Sums of squares for a spin-½ chain with XXZ, XX, YY and ZX terms

Each site n ∈ ℤ has a spin ½, with Pauli matrices Xₙ, Yₙ, Zₙ, and

H = Σₙ [XₙXₙ₊₁Zₙ₊₂ + 1.5 XₙXₙ₊₁ − 0.5 (YₙYₙ₊₁ + ZₙXₙ₊₁)].

Bound the ground-state energy per site, e, by writing H as a constant plus squares.

Bounds are rounded outwards (lower ones down, upper ones up), but values after ≈ are rounded to the nearest. Gaps come from the printed numbers.

Term by term, e ≥ −3.5. Anticommuting terms do better, with a term shared among its translates where that helps: (−0.25Z₁X₂ − 0.25Z₂X₃)² = 0.125 and (X₁X₂Z₃ + 1.5X₂X₃ − 0.5Y₃Y₄)² = 3.5, so e ≥ −√0.125 − √3.5 ≥ −2.225.

A square A†A has a nonnegative mean, and a Pauli string's lies in [−1, 1]. Write ≃ for equality once summed over translates.
A = 4 − 3Z₂ + 4Z₃ + 4X₁X₂ + 2iZ₁Y₂ + 4X₁X₂Z₃ has A†A = 77 − 24Z₂ + 64Z₃ + 64X₁X₂ − 12Z₁X₂ − 24Z₂Z₃ + 64X₁X₂Z₃ ≃ 77 + 40Z₁ + 64X₁X₂ − 12Z₁X₂ − 24Z₁Z₂ + 64X₁X₂Z₃.
B = 1 − 4Z₂ − 2Z₃ − 2X₁X₂ − 3iX₁Y₂ + 2iZ₁Y₂ − 3iX₂Y₃ has B†B = 47 − 20Z₂ − 4Z₃ + 20X₁X₂ − 16Z₁X₂ + 12X₂X₃ − 24Y₂Y₃ + 16Z₂Z₃ + 8X₁X₂Z₃ ≃ 47 − 24Z₁ + 32X₁X₂ − 24Y₁Y₂ − 16Z₁X₂ + 16Z₁Z₂ + 8X₁X₂Z₃.
The summand of H is then ≃ (5/384) A†A + (1/48) B†B − 761/384 − (1/48) Z₁ − (1/96) Z₁X₂ − (1/48) Z₁Z₂, so e ≥ −761/384 − 1/48 − 1/96 − 1/48 = −781/384 ≈ −2.0339.

A better choice:
C = 12 − 10Z₂ + 3Z₃ + 6X₁X₂ − 3iX₁Y₂ + 3iZ₁Y₂ + 5X₂X₃ − 8iX₂Y₃ + 4X₁X₃ + 9X₁X₂Z₃ has C†C = 493 − 204Z₂ + 260Z₃ + 298X₁X₂ − 60Z₁X₂ + 120X₂X₃ − 160Y₂Y₃ − 6Z₂Z₃ + 12X₁X₃ + 316X₁X₂Z₃ − 50X₁Z₂X₃ + 24Y₁Y₂X₃ − 30Z₁Z₂X₃ ≃ 493 + 56Z₁ + 418X₁X₂ − 160Y₁Y₂ − 60Z₁X₂ − 6Z₁Z₂ + 12X₁X₃ + 316X₁X₂Z₃ − 50X₁Z₂X₃ + 24Y₁Y₂X₃ − 30Z₁Z₂X₃.
D = 6 − 10Z₂ + 3X₃ − Z₃ − 5iX₁Y₂ + 5iZ₁Y₂ + 2X₂X₃ − 2iX₂Y₃ − 4Z₃X₄ − 3X₁X₃ has D†D = 229 − 18X₁ + 12X₂ − 120Z₂ + 36X₃ − 4Z₃ + 8X₄ + 88X₁X₂ − 100Z₁X₂ + 28X₂X₃ + 12X₂Z₃ − 40Y₂Y₃ − 60Z₂X₃ + 20Z₂Z₃ − 48Z₃X₄ − 36X₁X₃ − 12X₁X₂Z₃ + 80X₁Z₂X₃ − 30Y₁Y₂X₃ − 20Z₁Z₂X₃ + 16X₂X₃X₄ + 80Z₂Z₃X₄ ≃ 229 + 38X₁ − 124Z₁ + 116X₁X₂ + 12X₁Z₂ − 40Y₁Y₂ − 208Z₁X₂ + 20Z₁Z₂ − 36X₁X₃ + 16X₁X₂X₃ − 12X₁X₂Z₃ + 80X₁Z₂X₃ − 30Y₁Y₂X₃ + 60Z₁Z₂X₃.
E = 3Z₂ − 2X₃ + 2X₁X₂ + 2iX₁Y₂ − 2iZ₁Y₂ + X₂X₃ − 2iX₂Y₃ + 4X₁X₃ has E†E = 46 − 16X₁ − 4X₂ − 8Z₂ + 4Z₃ + 20X₁X₂ − 12Z₁X₂ + 16X₂X₃ − 8X₂Z₃ + 12Y₂Y₃ − 12Z₂X₃ + 4X₁X₃ − 8X₁X₂X₃ + 16X₁X₂Z₃ + 20X₁Z₂X₃ − 16Y₁Y₂X₃ + 4Z₁Z₂X₃ ≃ 46 − 20X₁ − 4Z₁ + 36X₁X₂ − 8X₁Z₂ + 12Y₁Y₂ − 24Z₁X₂ + 4X₁X₃ − 8X₁X₂X₃ + 16X₁X₂Z₃ + 20X₁Z₂X₃ − 16Y₁Y₂X₃ + 4Z₁Z₂X₃.
The summand of H is then ≃ 0.00299 C†C + 0.00126 D†D + 0.0024 E†E − 1.87301 + 0.00012 X₁ − 0.0016 Z₁ + 0.01762 X₁X₂ + 0.00408 X₁Z₂ − 0.00092 Z₁X₂ − 0.00726 Z₁Z₂ − 0.00012 X₁X₃ − 0.00096 X₁X₂X₃ + 0.03188 X₁X₂Z₃ + 0.0007 X₁Z₂X₃ + 0.00444 Y₁Y₂X₃ + 0.0045 Z₁Z₂X₃, so e ≥ −1.94721, after subtracting the sizes of the leftover strings.

Matrix-product states of bond dimension χ give e ≤ −1.721 (χ = 2) and −1.724 (χ = 4 to 32). From its unrounded means, the best has ⟨C†C⟩ = 28, ⟨D†D⟩ = 48 and ⟨E†E⟩ = 12. With their weights these contribute 0.084 + 0.060 + 0.029 = 0.173 to its excess of about 0.223 over −1.94721, and the leftover strings the rest. The best product state found has −1.6737, which puts the correlation energy at about 0.0503. Gaps to −1.724 below are fractions of that.

A semidefinite program finds the best squares built from all strings, of limited length, in a window of sites, with leftover terms of H bounded by their size:

most factors | most sites spanned | window | strings | e ≥ | gap | time
1 | 1 | 4 | 13 | −3.082 | 27× | 0.01 s
1 | 1 | 12 | 37 | −3.082 | 27× | 0.02 s
2 | 2 | 4 | 40 | −1.778 | 107% | 0.03 s
2 | 2 | 10 | 112 | −1.766 | 83% | 0.3 s
2 | 3 | 6 | 100 | −1.742 | 36% | 0.2 s
3 | 3 | 4 | 112 | −1.770 | 91% | 0.1 s
3 | 3 | 6 | 208 | −1.738 | 28% | 2 s
2 | 3 | 10 | 184 | −1.737 | 26% | 2 s

So −1.737 ≤ e ≤ −1.724. The lower bound comes from the row (2, 3, 10), by a separate certificate that is not printed. The row (2, 3, 6) falls from −1.742 to −1.746 when the squares may not use XₙXₙ₊₁ anywhere, −1.745 without Xₙ, −1.745 without XₙXₙ₊₂, −1.745 without XₙYₙ₊₂, −1.744 without YₙXₙ₊₁, −1.744 without Zₙ, −1.744 without Yₙ and −1.743 without XₙYₙ₊₁. Other strings, which it uses no more than these, were not tested.

uncertified mean | best row's optimum | trial state
XₙXₙ₊₁Zₙ₊₂ | −0.268 | −0.254
XₙXₙ₊₁ | −0.849 | −0.865
YₙYₙ₊₁ | 0.235 | 0.184
ZₙXₙ₊₁ | 0.154 | 0.161
Xₙ | 0.039 | 0.040
Zₙ | 0.294 | 0.284
XₙZₙ₊₁ | 0.139 | 0.141
ZₙZₙ₊₁ | 0.253 | 0.209
XₙXₙ₊₂ | 0.793 | 0.819